Certifying the spin gap of a C₁₁H₁₁ anion with one pentagon in the extended Hubbard model

The neutral parent is C₁₁H₁₁, with the SMILES [CH2]C(=C)C1=CC(=CC=C)C=C1. Its 11 carbons, numbered in that order, have one π orbital each, and the 11 bonds are 1–2–3, 4–5–6–7–8–9, 10–11, 2–4, 4–11 and 6–10. The Hamiltonian is H = −t Σ hᵢⱼ + U Σ nᵢ↑nᵢ↓ + V Σ (nᵢ − 1)(nⱼ − 1), where hᵢⱼ = Σσ (c†ᵢσ cⱼσ + h.c.) hops along a bond. Here t = 1, U = 6 and V = 1.5 on the bonds, so energies are in units of t.

For 12 π electrons in this finite lattice model, E(S) is the lowest energy with total spin S. Which spin lies lowest, and by how much?

Bounds are rounded outwards (lower ones down, upper ones up). Gaps and ratios come from the rounded numbers.

The Hückel levels are −2.290, −1.741, −1.323, −0.717, −0.557, 0, 0.158, 1.140, 1.294, 1.946 and 2.089, so 12 free electrons close a shell below a gap of 0.158. Atom by atom, the frontier orbitals are (0.71, 0, −0.71, 0, 0, 0, 0, 0, 0, 0, 0) at 0 and (0.12, −0.02, 0.12, −0.23, 0.28, 0.18, −0.57, −0.09, 0.59, 0.26, −0.23) at 0.158. The table has the first four of the six possible spins.

S | multiplets | free electrons | E(S) ≤ (Lanczos vector)
0 | 60,984 | −13.26 | −1.1802
1 | 98,010 | −13.10 | −1.1927
2 | 45,375 | −11.40 | −0.2643
3 | 8,470 | −9.39 | 0.6830

The trial states suggest Δ = E(0) − E(1) ≈ 0.0125, but a positive lower bound on Δ needs a lower bound on E(0) above −1.1927. We minimize ⟨H⟩ over moments for which ⟨A†B⟩ is a positive semidefinite matrix, and verify the dual solution in interval arithmetic. The sector enters as ⟨A†Z⟩ = 0 for Z = Σnᵢ − 12 and the total Sᶻ − S and S⁺, which annihilate a multiplet's top state. Moments are averaged over the symmetry (1↔3). Rung 0 draws A and B from 1, cᵢσ, nᵢ, nᵢ↑nᵢ↓, cᵢ↑cᵢ↓ and the spins Sᵢ, and each later rung adds a family, all together with adjoints, spin-rotated images and i ↔ j.

rung | added | moments | seconds | E(0) ≥ | E(1) ≥ | Δ ≥ | Δ ≤
0 | – | 341 and 625 | 0.9 | −8.2120 | −8.1669 | −7.0193 | 6.9867
1 | nᵢ↓cᵢ↑ on the 11 atoms | 478 and 899 | 1.1 | −4.4588 | −4.2267 | −3.2661 | 3.0465
2 | c†ᵢσ cⱼσ′ and cᵢσ cⱼσ′ on the 11 bonds | 1039 and 2405 | 14 | −2.7513 | −2.4811 | −1.5586 | 1.3009
3 | Sᶻᵢcⱼ↑ + S⁻ᵢcⱼ↓ on the 11 bonds | 1496 and 3319 | 24 | −2.3186 | −2.1703 | −1.1259 | 0.9901

No rung proves Δ > 0: the last leaves 1.1384 between the bounds on E(0), which is 91 times the expected gap. The differences of each rung's two lower bounds, −0.2321, −0.2702 and −0.1483 from rung 1 on, are only estimates, and rungs 1, 2 and 3 have the sign opposite to the trial states'.

Fixing Sᶻ = 0 alone could never prove this order, since the triplet has such a component too. At rung 1 the bound with no condition on the spin is −4.4588, against −4.4588 for S = 0.

Some uncertified moments at rung 3, beside the symmetry-averaged trial states', are:

moment | S = 0, optimum | S = 0, trial | S = 1, optimum | S = 1, trial
⟨Sᶻ₁⟩ | 0.000 | 0.000 | 0.261 | 0.319
⟨Sᶻ₂⟩ | 0.000 | 0.000 | −0.042 | −0.114
⟨Sᶻ₄⟩ | 0.000 | 0.000 | 0.024 | 0.026
⟨Sᶻ₅⟩ | 0.000 | 0.000 | 0.079 | 0.027
⟨Sᶻ₆⟩ | 0.000 | 0.000 | 0.013 | −0.023
⟨Sᶻ₇⟩ | 0.000 | 0.000 | 0.154 | 0.255
⟨Sᶻ₈⟩ | 0.000 | 0.000 | −0.033 | −0.120
⟨Sᶻ₉⟩ | 0.000 | 0.000 | 0.216 | 0.286
⟨h₁₂⟩ | 0.960 | 0.940 | 0.919 | 0.936
⟨h₂₄⟩ | 0.712 | 0.613 | 0.742 | 0.636
⟨h₄₅⟩ | 1.019 | 1.060 | 0.990 | 1.071
⟨h₄,₁₁⟩ | 0.900 | 0.981 | 0.904 | 0.952
⟨h₅₆⟩ | 0.932 | 1.016 | 0.926 | 1.031
⟨h₆₇⟩ | 0.870 | 0.715 | 0.842 | 0.739
⟨h₆,₁₀⟩ | 0.889 | 0.969 | 0.898 | 0.937
⟨h₇₈⟩ | 0.973 | 0.953 | 0.989 | 0.939
electrons per orbital at −0.717 | 1.693 | 1.778 | 1.683 | 1.774
electrons per orbital at −0.557 | 1.647 | 1.764 | 1.637 | 1.777
electrons per orbital at 0.000 | 1.093 | 1.000 | 1.046 | 1.000
electrons per orbital at 0.158 | 0.968 | 1.041 | 0.998 | 1.032

For other values of V the first rungs give these lower bounds on Δ.

V | E(1) ≤ | E(0) ≤ | difference | rung 1 | rung 2
0 | −0.155 | −0.146 | 0.009 | −1.443 | −1.248
0.75 | −0.604 | −0.594 | 0.010 | −2.276 | −1.401
3 | −3.224 | −3.194 | 0.030 | −6.105 | −1.818
6 | −20.940 | −21.651 | −0.711 | −8.599 | −4.794